Two proposed lower bounds for masses 3, 1 and ∞ and charges −1, −3/4 and 8

In the 3D continuum (ħ = 1), three particles with masses 3, 1 and ∞ and charges −1, −3/4 and 8 have
H = p₁²/6 + p₂²/2 + 3/(4r₁₂) − 8/r₁₃ − 6/r₂₃.
E is the bottom of the spectrum, with particle 3 fixed.
Test these claims.
(a) 1/r₁₂ ≥ 1/(r₁₃ + r₂₃) ≥ (1/r₁₃ + 1/r₂₃)/4 lowers both attractions by 3/16, so E ≥ −3·(125/16)²/2 − (93/16)²/2.
(b) The state exp(−24r₁₃ − 6r₂₃) minimizes the rest of H, and any change to it costs energy, so adding its repulsion gives E ≥ −114 + (3/4)·5.568.

Final and intermediate bounds are rounded outwards (lower ones down, upper ones up), with their coefficients rounded in the safe direction. The gap comes from the printed bounds.

1. A trial state. Any state's mean energy bounds E from above. Put r₁₂ = x + y, r₁₃ = x + z, r₂₃ = y + z, with volume r₁₂r₁₃r₂₃ dx dy dz. For the weight exp(−αx − βy − γz), let Π = αβγ. In units of 1/Π³, the overlap (the integral of 1) is 2(α + β + γ)(αβ + αγ + βγ) − 4Π, and the integral of 1/r₁₂ is 2α²β² + (α + β + γ)Π. By parts, ψ = e^(−F) has ⟨p²⟩ = ⟨∇²F⟩/2. Take ψ = exp(−9r₁₃/2 − r₂₃).
ψ² has (α, β, γ) = (9, 2, 11), Π = 198 and overlap 2·22·139 − 4·198 = 5324. 1/r₁₂ gives 2·18² + 4356 = 5004, 1/r₁₃ gives 2·99² + 4356 = 23958 and 1/r₂₃ gives 2·22² + 4356 = 5324.
Then p₁² gives (9/2)·23958 = 107811 and p₂² gives 5324. The kinetic energy is (1/6)·107811 + (1/2)·5324 = 41261/2 and the net attraction is −(3/4)·5004 + 8·23958 + 6·5324 = 219855.
Multiplying the exponents by λ gives ⟨H⟩ ≤ 3.875λ² − 41.29507λ. At λ ≈ 5.328, E ≤ −41.29507²/(4·3.875) ≤ −110.018.

2. A bound that holds. Without 3/(4r₁₂) the ground state is exp(−24r₁₃ − 6r₂₃), at −96 − 18 = −114, and the next level is 27/2 higher. The bare ground state has ⟨r₁₂⟩ = 3/48 + 3/12 − (3·24² + 7·24·6 + 3·6²)/(2·30³) ≤ 0.2599, so by Cauchy–Schwarz 3/(4r₁₂) is at least (3/4)/0.2599 times its projector. That lifts this one state and leaves the next level where it is.
E ≥ −114 + min((3/4)/0.2599, 27/2) ≥ −111.115.

3. The claims.
(a) comes to −108.446 (rounded down), and is false: the trial state lies at least 1.572 below it. The second inequality is reversed: at the radii 1/24 and 1/3 its sides are 2.67 and 6.75.
(b) comes to −109.824, and is false: the trial state lies at least 0.194 below it. A small change costs only at second order, and lowers the repulsion at first order. First-order perturbation theory is an upper bound.

Result: −111.115 ≤ E ≤ −110.018. The gap is 1.00% of the trial state's total binding, 110.018.